Barta bounds for the 6hφ level of OH⁸⁺ at R = 2

An electron in ℝ³ has H = −½Δ − 8/r_A − 1/r_B in atomic units, with A and B fixed 2 apart. With ξ = (r_A+r_B)/2 and η = (r_B−r_A)/2, 6hφ is ρ³e^(3iφ)f(ξ)g(η), in cylindrical ρ and φ, where f has no node and g has 2 nodes. We enclose its energy E without any integral.

Bounds are rounded outwards (lower ones down, upper ones up). Gaps come from the printed bounds.

For E = −(1/2)p², 2r_Ar_B(H−E) acts on fg as the sum of
X = −(ξ²−1)∂² − 8ξ∂ + p²(ξ²−1) − 18ξ and Y = −(1−η²)∂² + 8η∂ + p²(1−η²) − 14η.
X's lowest eigenvalue α and Y's third β grow with p and cancel at 6hφ, so α + β ≥ 0 at some p proves E ≥ −(1/2)p². Barta's inequality, applied between the nodes, keeps them within the ranges of Xf/f and Yg/g for trial functions with the right numbers of nodes. These ratios have poles unless Xf and Yg vanish at the nodes.

From below, take p = 1.502, t = (ξ−1)/(ξ+1) in [0,1), and f = (ξ+1)^(1.993) e^(−1.502ξ)h(t). Then Xf/f has the term (3.004×5.993 − 18)ξ ≥ 0.002972, and the rest is −13.9590 − 9.9510t − [t(1−t)²h″ + (4 − 4.022t − 5.986t²)h′]/h. Put h = exp(∫v dt) with v = 0.897. That makes the rest
−17.5470 − 7.1479t + 6.9787t² − 0.8046t³,
whose turning and end values are −17.5470 at t = 0, −19.5030 at 0.57 and −18.5208 at 1. Adding the ξ term's 0.002972, α ≥ −19.500.
Put g = (η+0.109)(η−0.515)exp(∫v dη) with v = ℓ + (η+0.109)(η−0.515)(−0.011 + 0.002η), where ℓ ≈ 1.1683 + 0.0636η has the least degree that makes Yg vanish at −0.109 and 0.515. Then Yg/g = 2.2560 − 14η − 2.2560η² − (1−η²)(1.4342 + 0.1353η − 0.0170η² + 0.0031η³ + 0.0004η⁴ − (5×10⁻⁵)η⁵ + (4×10⁻⁶)η⁶) + 8η(1.1689 + 0.0680η − 0.0118η² + 0.002η³) − (−18.7205 − 4.7703η − 0.2554η² + 0.0456η³ − 0.008η⁴), the last bracket coming from differentiating the factor (η+0.109)(η−0.515). That is
19.5423 − 0.0140η − 0.0057η² − 0.0079η³ + 0.0066η⁴ + 0.0031η⁵ + 0.0004η⁶ − (5×10⁻⁵)η⁷ + (4×10⁻⁶)η⁸,
which runs from 19.5624 at η = −1 to 19.5248 at 1. So β ≥ 19.524, α + β ≥ 0.024, and E ≥ −(1/2)(1.502)² ≥ −1.1281. Here and below, coefficients are shown rounded, but each step and value uses the exact ones.

From above, take p = 1.45, and f = (ξ+1)^(2.2) e^(−1.45ξ)h(t). Then Xf/f has the term (2.9×6.2 − 18)ξ ≤ −0.02, and the rest is −15.18 − 11.44t − [t(1−t)²h″ + (4 − 3.4t − 6.4t²)h′]/h. Put h = exp(∫v dt) with v = 1.17. That makes the rest
−19.86 − 8.831t + 10.226t² − 1.369t³,
whose turning and end values are −19.860 at t = 0, −21.894 at 0.48 and −19.834 at 1. Adding the ξ term's −0.02, α ≤ −19.85.
Put g = (η+0.11)(η−0.51)exp(∫v dη) with v = ℓ + (η+0.11)(η−0.51)(−0.01), where ℓ ≈ 1.163 − 0.038η has the least degree that makes Yg vanish at −0.11 and 0.51. Then Yg/g = 2.103 − 14η − 2.103η² − (1−η²)(1.321 − 0.098η − 0.022η² + 0.0007η³ + 0.0001η⁴) + 8η(1.164 − 0.034η − 0.01η²) − (−19.053 − 4.663η + 0.142η² + 0.04η³)
= 19.834 + 0.073η − 1.170η² − 0.219η³ − 0.022η⁴ + 0.0007η⁵ + 0.0001η⁶,
whose turning and end values are 18.787 at η = −1, 19.835 at 0.03 and 18.497 at 1. So β ≤ 19.84, α + β ≤ −0.01, and E ≤ −(1/2)(1.45)² ≤ −1.051.

At p = 1.502, α's floor −19.500 becomes −23.91 without the coefficient 0.897. At p = 1.502, β's floor 19.524 becomes 16.44 with the node −0.109 at −0.159, 10.06 with the node −0.109 at −0.059, 8.17 with the node 0.515 at 0.465, 14.78 with the node 0.515 at 0.565, 19.44 without the coefficient −0.011 and 19.516 without the coefficient 0.002. Without (ξ+1)^(1.993), Xf/f would fall like −5.984ξ and give no bound.

Tuning p, the nodes and the polynomials in the two exponents, of the listed degrees in t and η, gives these bounds on E. It starts from a fit to the finite-difference results below. The slack is how far the floors lie under α and β at the true p.
degrees | lower | upper | gap/(−E) | slack under α, β | time
0, 2 | −1.27 | −0.84 | 38% | 4, 0.04 | 70 ms
0, 3 | −1.27 | −0.85 | 37% | 4, 0.004 | 80 ms
1, 4 | −1.127 | −1.067 | 5.3% | 0.06, 8×10⁻⁵ | 90 ms
1, 5 | −1.127 | −1.067 | 5.3% | 0.06, <10⁻⁶ | 0.1 s
2, 6 | −1.1250 | −1.1236 | 0.12% | 0.01, <10⁻⁶ | 0.1 s
3, 8 | −1.12458 | −1.12433 | 0.022% | 0.0005, <10⁻⁶ | 0.1 s
4, 10 | −1.124562 | −1.124549 | 0.0012% | 0.0001, <10⁻⁶ | 0.2 s

Finite differences, uncertified, give E ≈ −1.12456 and α = −β ≈ −19.54, with g vanishing at η ≈ −0.109 and 0.515.